Blume–Capel model on the centred rectangular lattice, with J₁, J₂, J₃, h and D

The infinite centred rectangular lattice consists of the integer points (x, y) with x + y even, with metric R² = x² + 2y². Each site has a spin S = 0 or ±1, and H = Σ J SᵢSⱼ + Σ D Sᵢ² − Σ h Sᵢ, counting each pair once, with couplings labelled by symmetry class.

class | R² | example | pairs per site
1 | 3 | (0,0) to (1,1) | 2
2 | 4 | (0,0) to (2,0) | 1
3 | 8 | (0,0) to (0,2) | 1

Bound the ground-state energy per site, E₀, for (J₁, J₂, J₃, h, D) = (3, −1, 2, 8, 2), (3, 2, −1, 8, 1), (4, 1, −3, 12, 6), (6, −3, 5, 1, 8), (4, 2, 1, 22, 2), (3, 1, 1, 12, 1) and (5, 2, 2, 13, 3).

With spatial averages M = ⟨S⟩, Q = ⟨S²⟩ and C = ⟨SᵢSⱼ⟩, the energy per site is E = 2J₁C₁ + J₂C₂ + J₃C₃ − hM + DQ. An inequality that holds in every state of a small cluster can be averaged over all the cluster's symmetry images. That makes it a linear constraint on these moments in any configuration, periodic or not. Below, a, b, c, … are the values on a cluster's sites, in order, and brackets give the classes of their pairs. Each step adds a constraint that the last optimum violates, and minimizes E again. The steps were picked from a wider search, with the final certificate known.

For (3, −1, 2, 8, 2), E = −8M + 2Q + 6C₁ − C₂ + 2C₃. Term by term, E ≥ −17 at the moments (M, Q, C₁, C₂, C₃) = (1, 0, −1, 1, −1).
On the site a (0,0), the integer N = a has ⟨N⟩ = M and ⟨N²⟩ = Q, so N(N−1) ≥ 0 gives L₁ = −M + Q ≥ 0. It was −1 at the last optimum; now linear programming gives E ≥ −15 at (1, 1, −1, 1, −1).
On (0,0), (1,1) [in class 1], (a+b)(a+b−1) ≥ 0 gives L₂ = −M + Q + C₁ ≥ 0. It was −1; now E ≥ −9 at (1, 1, 0, 1, −1).
On (0,0), (0,2) [in class 3], (a+b)(a+b−1) ≥ 0 gives L₃ = −M + Q + C₃ ≥ 0. It was −1; now E ≥ −7 at (1, 1, 0, 1, 0).
On the sites of L₃, −a − b + ab ≥ −1 in all 3² states, so L₄ = 1 − 2M + C₃ ≥ 0. It was −1, but (0, 1, −1, 1, −1) still reaches −7.
On the triangle a (0,0), b (1,1), c (0,2) [ab, bc in class 1; ac in 3], (a+b+c)(a+b+c−1) ≥ 0 gives L₅ = −3M + 3Q + 4C₁ + 2C₃ ≥ 0. It was −3; now E ≥ −29/5 at (3/5, 1, −2/5, 1, 1/5).
On the sites of L₂, −a − b + ab ≥ −1 in all 3² states, so L₆ = 1 − 2M + C₁ ≥ 0. It was −3/5; now E ≥ −13/3 at (1/3, 1, −1/3, 1, −1/3).
The certificate is E + 13/3 = (2/9)L₄ + (8/9)L₅ + (22/9)L₆ + (2/3)(1 − Q) + (1 − C₂), in which no term is negative. From above, a search of periodic cells suggests S = −1 where y ≡ 0 mod 3; otherwise S = +1 (3-site cell). Per cell SᵢSⱼ sums to −2 over 6, 3 over 3 and −1 over 3 pairs, which matches the optimum, so E₀ = −13/3.
Relative to the ordering energy (a uniformly random configuration’s energy minus this one’s), 4/3 + 13/3 = 17/3, the gap went 224%, 188%, 82%, 47%, 47%, 26%, 0, and dropping one constraint reopens it to 1.7% (L₄), 47% (L₅) or 26% (L₆). For general couplings the multipliers are (5J₃ + 2h − 8J₁)/9 on L₄, (4J₁ + 2J₃ − h)/9 on L₅, (2J₁ − 8J₃ + 4h)/9 on L₆, (4J₁ + 2J₃ − h − 3D)/3 on (1 − Q) and −J₂ on (1 − C₂). Varying J₂ alone, the proof holds for J₂ ≤ 0.

For (3, 2, −1, 8, 1), E = −8M + Q + 6C₁ + 2C₂ − C₃. With L₁ to L₆, E ≥ −8 at (0, 1, −1, −1, 1).
On (0,0), (2,0), (1,1) [ac, bc in 1; ab in 2], (a+b+c)(a+b+c−1) ≥ 0 gives L₇ = −3M + 3Q + 4C₁ + 2C₂ ≥ 0. It was −3; now E ≥ −28/5 at (3/5, 1, 1/5, −1, 1).
On (0,0), (2,0) [in class 2], (a+b)(a+b−1) ≥ 0 gives L₈ = −M + Q + C₂ ≥ 0. It was −3/5; now E ≥ −38/7 at (3/7, 1, −1/7, −4/7, 1).
On the sites of L₈, −a − b + ab ≥ −1 in all 3² states, so L₉ = 1 − 2M + C₂ ≥ 0. It was −3/7; now E ≥ −16/3 at (1/3, 1, −1/3, −1/3, 1).
The certificate is E + 16/3 = (22/9)L₆ + (8/9)L₇ + (2/9)L₉ + (5/3)(1 − Q) + (1 − C₃). Take S = −1 where x ≡ 0 mod 3; otherwise S = +1 (3-site cell). Per cell SᵢSⱼ sums to −2 over 6, −1 over 3 and 3 over 3 pairs, which matches the optimum, so E₀ = −16/3.
Relative to the ordering energy, 2/3 + 16/3 = 6, the gap went 44%, 4.4%, 1.6%, 0, and dropping one constraint reopens it to 24% (L₆), 44% (L₇) or 1.6% (L₉). As C₂ = −1/3 − (8/9)L₆ + (2/9)L₇ + (5/9)L₉ + (2/3)(1 − Q), any configuration within ε of E₀ has −1/3 − (4/11)ε ≤ C₂ ≤ −1/3 + (5/2)ε.

For (4, 1, −3, 12, 6), E = −12M + 6Q + 8C₁ + C₂ − 3C₃. With L₁ to L₉, E ≥ −6 at (1/2, 1/2, 0, 0, 1).
On the sites of L₃, (a−b)(a−b−1) ≥ 0 gives L₁₀ = Q − C₃ ≥ 0. It was −1/2; now E ≥ −9/2 at (1/2, 1/2, 0, 0, 1/2).
On the sites of L₇, −3a − 3b − 5c + a² + b² + 3c² + 2ab + 4ac + 4bc ≥ −2 in all 3³ states, so L₁₁ = 2 − 11M + 5Q + 8C₁ + 2C₂ ≥ 0. It was −1, but (0, 1, −1, 1/2, 1) still reaches −9/2.
On the sites of L₇, −a − b − 2c + 2c² + ab + 2ac + 2bc ≥ −1 in all 3³ states, so L₁₂ = 1 − 4M + 2Q + 4C₁ + C₂ ≥ 0. It was −1/2; now E ≥ −17/4 at (1/4, 3/4, −1/2, 1/2, 3/4).
The certificate is E + 17/4 = (3/4)L₂ + (13/4)L₆ + 3L₁₀ + (1/4)L₁₁ + (1/2)L₁₂. Take S = −1 where x ≡ 0 mod 4; S = 0 for 2; otherwise S = +1 (4-site cell). Per cell SᵢSⱼ sums to −4 over 8, 2 over 4 and 3 over 4 pairs, which matches the optimum, so E₀ = −17/4.
Relative to the ordering energy, 4 + 17/4 = 33/4, the gap went 21%, 3.0%, 3.0%, 0, and dropping one constraint reopens it to 1.8% (L₂), 21% (L₆), 15% (L₁₀), 3.0% (L₁₁) or 3.0% (L₁₂). For general couplings the multipliers are (4J₁ − 10J₂ + 3J₃ − h + 3D)/4 on L₂, (4J₁ − 6J₂ − 3J₃ + h − 3D)/4 on L₆, −J₃ on L₁₀, (2J₂ + J₃ + h + D − 4J₁)/4 on L₁₁ and (4J₁ − J₃ − h − D)/2 on L₁₂. Varying J₂ alone, the proof holds for 1/2 ≤ J₂ ≤ 13/10. Below 1/2 the structure is beaten by S = −1 where x ≡ 0 mod 2; otherwise S = +1 (2-site cell), with moments (0, 1, −1, 1, 1). Above 13/10 it is beaten by S = −1 where x ≡ 0 mod 3; otherwise S = +1 (3-site cell), with moments (1/3, 1, −1/3, −1/3, 1).

For (6, −3, 5, 1, 8), E = −M + 8Q + 12C₁ − 3C₂ + 5C₃. With L₁ to L₁₂, E ≥ −57/5 at (−1, 1/5, −1, 1, 1/5).
On the sites of L₂, (a+b)(a+b+1) ≥ 0 gives L₁₃ = M + Q + C₁ ≥ 0. It was −9/5; now E ≥ −45/7 at (−3/7, 1, −4/7, 1, −1).
On the sites of L₅, a² + 2b² + c² + 3ab + 2ac + 3bc ≥ 0 in all 3³ states, so L₁₄ = 2Q + 3C₁ + C₃ ≥ 0. It was −5/7; now E ≥ −35/9 at (−1/9, 1, −1/3, 1, −1).
On the sites of L₅, ab + ac + bc ≥ −1 in all 3³ states, so L₁₅ = 1 + 2C₁ + C₃ ≥ 0. It was −2/3; now E ≥ −43/12 at (−1/12, 7/12, −1/6, 1, −2/3).
On the sites of L₈, (a−b)(a−b−1) ≥ 0 gives L₁₆ = Q − C₂ ≥ 0. It was −5/12; now E ≥ −7/3 at (1/6, 5/6, −2/3, 5/6, 1/3).
The certificate is E + 7/3 = (1/3)L₅ + 2L₁₄ + (7/3)L₁₅ + 3L₁₆. Take S = −1 where y ≡ 0 mod 3; S = +1 for 2; otherwise S = 0 (3-site cell). Per cell SᵢSⱼ sums to −2 over 6, 2 over 3 and −1 over 3 pairs, and the moments are (0, 2/3, −1/3, 2/3, −1/3), so E₀ = −7/3.
Relative to the ordering energy, 16/3 + 7/3 = 23/3, the gap went 118%, 53%, 20%, 16%, 0, and dropping one constraint reopens it to 4.3% (L₅), 8.7% (L₁₄), 20% (L₁₅) or 16% (L₁₆). The simpler choice of S = −1 where x ≡ 0 mod 2; otherwise S = +1 (2-site cell) has moments (0, 1, −1, 1, 1), so the certificate's nonzero term is L₅ = 1, and it lies (1/3)·1 = 1/3 above the lower bound.

For (4, 2, 1, 22, 2), E = −22M + 2Q + 8C₁ + 2C₂ + C₃. With L₁ to L₁₆, E ≥ −69/7 at (4/7, 4/7, 1/7, 1/7, 1/7).
On the rhombus a (1,−1), b (0,0), c (2,0), d (1,1) [ab, ac, bd, cd in 1; bc in 2; ad in 3], N = a+b+c+d has ⟨N⟩ = 4M and ⟨N²⟩ = 4Q + 8C₁ + 2C₂ + 2C₃, so (N−2)(N−3) ≥ 0 gives L₁₇ = 3 − 10M + 2Q + 4C₁ + C₂ + C₃ ≥ 0. It was −5/7; now E ≥ −19/2 at (3/4, 3/4, 1/2, 1/2, 1/2).
The certificate is E + 19/2 = L₁ + (1/2)L₄ + 6L₆ + (3/2)L₉ + (1/2)L₁₇. Take S = 0 at (0,0); otherwise S = +1, with periods (2,2), (2,−2) (4-site cell). Per cell SᵢSⱼ sums to 4 over 8, 2 over 4 and 2 over 4 pairs, which matches the optimum, so E₀ = −19/2.
Relative to the ordering energy, 4/3 + 19/2 = 65/6, the gap went 3.3%, 0, and dropping one constraint reopens it to 1.5% (L₁), 4.6% (L₄), 14% (L₆), 14% (L₉) or 3.3% (L₁₇). The simpler choice of S = 0 where x ≡ 0 mod 3; otherwise S = +1 (3-site cell) has moments (2/3, 2/3, 1/3, 1/3, 2/3), so the certificate's nonzero term is L₄ = 1/3, and it lies (1/2)·(1/3) = 1/6 above the lower bound.

For (3, 1, 1, 12, 1), E = −12M + Q + 6C₁ + C₂ + C₃. With L₁ to L₁₇, E ≥ −27/5 at (3/10, 1, −2/5, −1/5, −1/5).
On the sites of L₁₇, N = a+b+c+d has ⟨N⟩ = 4M and ⟨N²⟩ = 4Q + 8C₁ + 2C₂ + 2C₃, so (N−1)(N−2) ≥ 0 gives L₁₈ = 1 − 6M + 2Q + 4C₁ + C₂ + C₃ ≥ 0. It was −4/5; now E ≥ −5 at (1/2, 1, 0, 0, 0).
The certificate is E + 5 = (1/3)L₄ + (10/3)L₆ + (1/3)L₉ + (2/3)L₁₈ + (1/3)(1 − Q). Take S = −1 at (0,0); otherwise S = +1, with periods (2,2), (2,−2) (4-site cell). Per cell SᵢSⱼ sums to 0 over 8, 0 over 4 and 0 over 4 pairs, which matches the optimum, so E₀ = −5.
Relative to the ordering energy, 2/3 + 5 = 17/3, the gap went 7.1%, 0, and dropping one constraint reopens it to 15% (L₆) or 7.1% (L₁₈). Dropping just L₄ or L₉ costs nothing. As C₃ = (2/3)L₄ − (4/3)L₆ − (1/3)L₉ + (1/3)L₁₈ + (2/3)(1 − Q), any configuration within ε of E₀ has −ε ≤ C₃ ≤ 2ε.

For (5, 2, 2, 13, 3), E = −13M + 3Q + 10C₁ + 2C₂ + 2C₃. With L₁ to L₁₈, E ≥ −9/2 at (1/6, 1, −2/3, 1/3, 1/3).
On the rhombus a (1,−1), b (0,0), c (2,0), d (1,1), add these lines, whose means follow the arrows:
  −(a + b + c + d) → −4M
  ab + ac + bd + cd → 4C₁
  bc → C₂
  ad → C₃
Over 3⁴ states the least sum is −2, so L₁₉ = 2 − 4M + 4C₁ + C₂ + C₃ ≥ 0. It was −2/3; now E ≥ −4 at (1/4, 3/4, −1/2, 1/2, 1/2).
The certificate is E + 4 = L₂ + L₆ + L₁₈ + L₁₉. Take S = −1 at (0,0); S = 0 at (0,2); otherwise S = +1, with periods (2,2), (2,−2) (4-site cell). Per cell SᵢSⱼ sums to −4 over 8, 2 over 4 and 2 over 4 pairs, which matches the optimum, so E₀ = −4.
Relative to the ordering energy, 2 + 4 = 6, the gap went 8.3%, 0, and dropping one constraint reopens it to 1.2% (L₂), 6.3% (L₆), 7.1% (L₁₈) or 8.3% (L₁₉). For general couplings the multipliers are (4J₁ − 6J₂ + 2J₃ − h + D)/2 on L₂, (h − 2J₂ − 2J₃ − D)/2 on L₆, J₂ − J₃ on L₁₂, (2J₂ + 2J₃ + h + D − 4J₁)/4 on L₁₈ and (4J₁ − 2J₂ + 2J₃ − h − D)/4 on L₁₉. Varying h alone, the proof holds for 11 ≤ h ≤ 15. Above 15 the structure is beaten by S = −1 at (0,0); otherwise S = +1, with periods (2,2), (2,−2) (4-site cell), with moments (1/2, 1, 0, 0, 0).

The searches whose results were kept took 0.4 s.